OHe⁹⁺ at a bond length of 2, lowest δ state: a two-sided bound from Temple's inequality, and the terms that raise the lower bound

An electron moves around two fixed nuclei on the z axis: A, of charge 8, at z = −1, and B, of charge 2, at z = 1. Its distances are a from A and b from B. E is the lowest level with angular momentum 2 about the z axis. In atomic units, without the constant Coulomb energy between A and B,
  H = −∇²/2 + V, with V = −8/a − 2/b.
The task is to bound E from both sides, without a basis set. Proved bounds are rounded outwards at each step, starting from unrounded values. The window and the final percentages come from the printed energies, and a number after “at most” is rounded up.

The configurations are |a − b| ≤ 2 ≤ a + b. Let c = (a² + b² − 4)/(2ab), the cosine of the angle between the directions to A and B. The lowest state is unique and has no nodes beyond those that its symmetry forces, so it is χ times a function of a and b, where χ = (x + iy)². As ∇²χ = 0, ∇²(χf) = χΔf, where Δf = ∇²f + 2∇χ·∇f/χ. Then
  |∇a|² = 1, |∇b|² = 1, ∇a·∇b = c, Δa = 6/a, Δb = 6/b.

Let E₁ be the next level among states of this form, or the start of their continuum if there is none. On these states (H − E)(H − E₁) ≥ 0, as no level lies between. For a trial state with mean ⟨H⟩ < E₁ and variance σ² = ⟨H²⟩ − ⟨H⟩², that gives
  ⟨H⟩ − σ²/(E₁ − ⟨H⟩) ≤ E ≤ ⟨H⟩ (Temple's inequality).
E₁ may be replaced by a proved lower bound that is still above ⟨H⟩, but not by a variational estimate, which is too high. So first bound E₁ from below.

Give the nuclei shares κ₁ and κ₂ of the kinetic energy, with κ₁ + κ₂ = 1. The two parts are hydrogen-like, with levels −32/(κ₁n²) and −2/(κ₂n²) for n ≥ 3. At the best split, these add up to −(8/n₁ + 2/n₂)²/2. By Weyl's inequality, n₁ = n₂ = 3 bounds the lowest level, and n₁ = 4, n₂ = 3 the second. This proves E₁ ≥ −32/9 ≥ −3.56.

That argument ignores how much the two nuclei's lowest orbitals overlap. The Birman–Schwinger principle uses it. Let T = (k² − ∇²)/2. The eigenvalues of T⁻¹(1/a) are 1/(kn) for n ≥ 3, and the largest belongs to the Sturmian χ exp(−ka). So in the inner product ⟨f|T|g⟩,
  kT⁻¹(8/a + 2/b) ≤ 5/2 + (8Π₁ + 2Π₂)/12,
where Π₁ and Π₂ project on the two nuclei's Sturmians. Their overlap is O = (1 + w + 2w²/5 + w³/15) exp(−w), with w = 2k, so the second largest eigenvalue of 8Π₁ + 2Π₂ is Λ = 5 − √(9 + 16O²). At most one level lies below −k²/2 if 5/2 + Λ/12 ≤ k. Iterate, working from unrounded values and rounding k up:
  k | O | Λ | 5/2 + Λ/12
  2.67 | 0.1338 | 1.9526 | 2.6627
The condition holds at k = 2.67, which proves E₁ ≥ −3.57.

The better of these is E₁ ≥ −3.56. Now take ψ = χP exp(−S). For any function g,
  H(χg exp(−S)) = χ(Wg + ∇S·∇g − Δg/2) exp(−S), with W = V + ΔS/2 − |∇S|²/2.
The variance is the mean square of Hψ/ψ − ⟨H⟩, the deviation of the local energy. Each round shows how much of it lies in a few regions, but chooses its term by scanning a fixed list of 17 terms for P and 3 for S. A constant in a denominator is tried at two values, and the better is used. Terms are ranked by the lower bound that they give. The best term, one of the next four, the one with the lowest ⟨H⟩ and a few drawn at random are shortlisted and optimized more thoroughly, and the best of them is kept. A large variational calculation, which is no part of the proof, is done first to set the regions and the constants, to measure gains and to judge when to stop.
The tables below are only computed. Those of the shortlists use unrounded values, and leave out near-ties with the best. For each state that is kept, P is optimized again after S is rounded, and ⟨H⟩ and σ² are enclosed by quadrature with rigorous error bounds.

Start with S = 2.65a + 0.17b and P = 1. The local energy is
  W = −0.05/a − 1.49/b − 3.5257 − 0.4505c,
so its mean and variance follow from those of its terms, which are shown rounded:
  term | mean | covariances with the terms so far
  1/a | 0.908874 | 0.16174
  1/b | 0.454795 | 0.010024, 0.011165
  c | 0.450712 | −0.05108, −0.028493, 0.094275
Then ⟨H⟩ ≈ −4.451834 and σ² ≤ 0.00527. Temple's correction is at most 0.00527/0.891 ≤ 0.00592, which proves −4.45776 ≤ E ≤ −4.45183.

Round 1. Of four regions, which may overlap, those with the most variance are:
  region | probability | share of σ² | mean deviation there
  b < 1 | under 0.5% | 20% | −0.74
  a > 2 | 8% | 23% | 0.02
  c < 0 | 9% | 33% | 0.01
With S = αa + βb, some shortlisted terms for P have these values of ∇S·∇g − Δg/2:
  g = 1/(a + b): 3/(a(a + b)²) + 3/(b(a + b)²) − α(1 + c)/(a + b)² − β(1 + c)/(a + b)² − 2(1 + c)/(a + b)³
  g = ab: −3a/b − 3b/a − c + αb + βa + αac + βbc
  g = (a − b)²: −6(a − b)/a + 6(a − b)/b + 2(c − 1) + 2α(1 − c)(a − b) + 2β(a − b)(c − 1)
  g = a(a − b)²: 6a²/b − 19a − 3b²/a + 14b + 4ac − 2bc + 3αa² − 4αab + αb² − 2βa² + 2βab − 2αa²c + 2αabc + 3βa²c − 4βabc + βb²c
With all the parameters optimized again for each shortlisted term:
  term | its coefficient | ⟨H⟩ | σ² | lower bound
  1/(a + b) in P | −0.21 | −4.452176 | 0.00443 | −4.45714
  ab in P | −0.029 | −4.452555 | 0.00324 | −4.45618
  (a − b)⁴ in S | −0.0033 | −4.452712 | 0.00316 | −4.45625
  (a − b)² in P | 0.044 | −4.453341 | 0.00105 | −4.45452
  a(a − b)² in P | 0.0055 | −4.451903 | 0.00510 | −4.45763
Keep (a − b)² in P. Rounded, S = 2.55a + 0.275b and P = 1 + 0.042(a − b)².
Then ⟨H⟩ ≈ −4.453345 and σ² ≤ 0.00106. Temple's correction is at most 0.00106/0.893 ≤ 0.00119, which proves −4.45454 ≤ E ≤ −4.45334.

Round 2. Of four regions, which may overlap, those with the most variance are:
  region | probability | share of σ² | mean deviation there
  a < 0.6 | 5% | 11% | 0.021
  a > 2 | 8% | 40% | 0.048
  c < 0 | 9% | 19% | 0.026
With S = αa + βb, some shortlisted terms for P have these values of ∇S·∇g − Δg/2:
  g = 1/(2 + a + b): 3/(a(2 + a + b)²) + 3/(b(2 + a + b)²) − α(1 + c)/(2 + a + b)² − β(1 + c)/(2 + a + b)² − 2(1 + c)/(2 + a + b)³
With all the parameters optimized again for each shortlisted term:
  term | its coefficient | ⟨H⟩ | σ² | lower bound
  1/(2 + a + b) in P | −0.90 | −4.4536307 | 2.08×10⁻⁴ | −4.453864
  1/(a + b) in P | −0.23 | −4.4536238 | 2.34×10⁻⁴ | −4.453886
  (a − b)³ in S | −0.0034 | −4.4533647 | 9.42×10⁻⁴ | −4.454419
Keep 1/(2 + a + b) in P. Rounded, S = 2.59a + 0.32b and P = 1 + 0.035(a − b)² − 0.9/(2 + a + b).
Then ⟨H⟩ ≈ −4.4536337 and σ² ≤ 2.09×10⁻⁴. Temple's correction is at most 2.09×10⁻⁴/0.893 ≤ 2.35×10⁻⁴, which proves −4.453869 ≤ E ≤ −4.453633.

Round 3. Of four regions, which may overlap, those with the most variance are:
  region | probability | share of σ² | mean deviation there
  b < 1 | under 0.5% | 42% | −0.13
  a > 2 | 8% | 40% | 0.004
  c < 0 | 10% | 21% | 0.001
With S = αa + βb, some shortlisted terms for P have these values of ∇S·∇g − Δg/2:
  g = a²: −7 + 2αa + 2βac
  g = a: −3/a + α + βc
  g = (a − b)⁶: −18(a − b)⁵/a + 18(a − b)⁵/b + 30(a − b)⁴(c − 1) + 6α(1 − c)(a − b)⁵ + 6β(a − b)⁵(c − 1)
  g = 1/(1 + b)²: 6/(b(1 + b)³) − 2β/(1 + b)³ − 2αc/(1 + b)³ − 3/(1 + b)⁴
  g = (a − b)⁴: −12(a − b)³/a + 12(a − b)³/b + 12(a − b)²(c − 1) + 4α(1 − c)(a − b)³ + 4β(a − b)³(c − 1)
With all the parameters optimized again for each shortlisted term:
  term | its coefficient | ⟨H⟩ | σ² | lower bound
  a² in P | −0.0072 | −4.4536434 | 1.49×10⁻⁴ | −4.453810
  a in P | −0.089 | −4.4536595 | 7.11×10⁻⁵ | −4.453739
  (a − b)⁶ in P | −0.00011 | −4.4536400 | 1.70×10⁻⁴ | −4.453830
  1/(1 + b)² in P | 0.11 | −4.4536357 | 1.79×10⁻⁴ | −4.453837
  (a − b)⁴ in P | −0.00087 | −4.4536442 | 1.50×10⁻⁴ | −4.453812
Keep a in P. Rounded, S = 2.47a + 0.336b and P = 1 + 0.037(a − b)² − 0.91/(2 + a + b) − 0.0884a.
Then ⟨H⟩ ≈ −4.45366033 and σ² ≤ 7.12×10⁻⁵. Temple's correction is at most 7.12×10⁻⁵/0.893 ≤ 7.98×10⁻⁵, which proves −4.4537402 ≤ E ≤ −4.4536603.

Round 4. Of four regions, which may overlap, those with the most variance are:
  region | probability | share of σ² | mean deviation there
  b < 1 | under 0.5% | 48% | −0.06
  a > 2 | 8% | 51% | −0.007
  c < 0 | 10% | 22% | 0.001
With S = αa + βb, some shortlisted terms for P have these values of ∇S·∇g − Δg/2:
  g = b(a − b)²: −3a²/b + 14a + 6b²/a − 19b − 2ac + 4bc + 2αab − 2αb² + βa² − 4βab + 3βb² + αa²c − 4αabc + 3αb²c + 2βabc − 2βb²c
  g = 1/(5 + b)²: 6/(b(5 + b)³) − 2β/(5 + b)³ − 2αc/(5 + b)³ − 3/(5 + b)⁴
  g = b: −3/b + β + αc
With all the parameters optimized again for each shortlisted term:
  term | its coefficient | ⟨H⟩ | σ² | lower bound
  ab in P | 0.0044 | −4.4536617 | 6.23×10⁻⁵ | −4.453731
  b(a − b)² in P | −0.0023 | −4.4536686 | 4.15×10⁻⁵ | −4.453715
  1/(5 + b)² in P | −2.3 | −4.4536653 | 5.72×10⁻⁵ | −4.453729
  b in P | 0.029 | −4.4536675 | 4.64×10⁻⁵ | −4.453719
Keep b(a − b)² in P. Rounded, S = 2.455a + 0.334b and P = 1 + 0.044(a − b)² − 0.87/(2 + a + b) − 0.095a − 0.0023b(a − b)².
Then ⟨H⟩ ≈ −4.45366817 and σ² ≤ 4.24×10⁻⁵. Temple's correction is at most 4.24×10⁻⁵/0.893 ≤ 4.75×10⁻⁵, which proves −4.4537157 ≤ E ≤ −4.4536681.

Round 5. Of four regions, which may overlap, those with the most variance are:
  region | probability | share of σ² | mean deviation there
  b < 1 | under 0.5% | 34% | −0.022
  a > 2 | 8% | 42% | −0.003
  c < 0 | 10% | 26% | −0.002
With all the parameters optimized again for each shortlisted term:
  term | its coefficient | ⟨H⟩ | σ² | lower bound
  b in P | no gain (meaning under about 1% of what is left to gain)
  a² in P | no gain
  (a − b)²/(a + b) in P | −0.0087 | −4.45367050 | 3.61×10⁻⁵ | −4.4537109
  (a − b)⁴ in P | 0.00083 | −4.45366798 | 2.58×10⁻⁵ | −4.4536968
  (a − b)² in S | −0.012 | −4.45366759 | 3.28×10⁻⁵ | −4.4537042
Keep (a − b)⁴ in P, although (a − b)²/(a + b) in P gives a lower ⟨H⟩. Rounded, S = 2.425a + 0.33b and P = 1 + 0.047(a − b)² − 0.81/(2 + a + b) − 0.113a − 0.0048b(a − b)² + 0.00081(a − b)⁴.
Then ⟨H⟩ ≈ −4.45366795 and σ² ≤ 2.64×10⁻⁵. Temple's correction is at most 2.64×10⁻⁵/0.893 ≤ 2.96×10⁻⁵, which proves −4.4536976 ≤ E ≤ −4.4536679.

Round 6. Of four regions, which may overlap, those with the most variance are:
  region | probability | share of σ² | mean deviation there
  b < 1 | under 0.5% | 17% | −0.006
  a > 2 | 8% | 60% | −0.007
  c < 0 | 10% | 13% | −0.0002
With S = αa + βb, some shortlisted terms for P have these values of ∇S·∇g − Δg/2:
  g = 1/(5 + b): 3/(b(5 + b)²) − β/(5 + b)² − αc/(5 + b)² − 1/(5 + b)³
  g = (a + b)²: −6(a + b)/a − 6(a + b)/b − 2(1 + c) + 2α(1 + c)(a + b) + 2β(1 + c)(a + b)
With all the parameters optimized again for each shortlisted term:
  term | its coefficient | ⟨H⟩ | σ² | lower bound
  1/(5 + b) in P | −0.46 | −4.45366883 | 2.42×10⁻⁵ | −4.4536960
  (a − b)⁶ in P | no gain
  (a + b)² in P | 0.00076 | −4.45366789 | 2.32×10⁻⁵ | −4.4536938
  (a − b)²/(a + b) in P | −0.017 | −4.45367291 | 8.67×10⁻⁶ | −4.4536826
  (a − b)⁴ in S | 0.00078 | −4.45366794 | 2.52×10⁻⁵ | −4.4536962
  a² in P | 0.0083 | −4.45367329 | 1.06×10⁻⁵ | −4.4536851
  a(a − b)² in P | 0.0043 | −4.45367253 | 1.19×10⁻⁵ | −4.4536859
Keep (a − b)²/(a + b) in P, although a² in P gives a lower ⟨H⟩. Rounded, S = 2.44a + 0.324b and P = 1 + 0.059(a − b)² − 0.74/(2 + a + b) − 0.1036a − 0.0076b(a − b)² + 0.00115(a − b)⁴ − 0.017(a − b)²/(a + b).
Then ⟨H⟩ ≈ −4.453672852 and σ² ≤ 8.77×10⁻⁶. Temple's correction is at most 8.77×10⁻⁶/0.893 ≤ 9.83×10⁻⁶, which proves −4.45368269 ≤ E ≤ −4.45367285.
The last table's best bound is within the search's tolerance of the large calculation's E, so stop here.

The window is 9.8×10⁻⁶ wide, at most 2.3×10⁻⁶ of the binding energy below the continuum for this symmetry at 0. The large variational calculation gives E ≈ −4.45367530 and E₁ ≤ −2.9 (computed). So 75% of the window lies below E, and a better bound on E₁ could cut Temple's correction by at most 43%.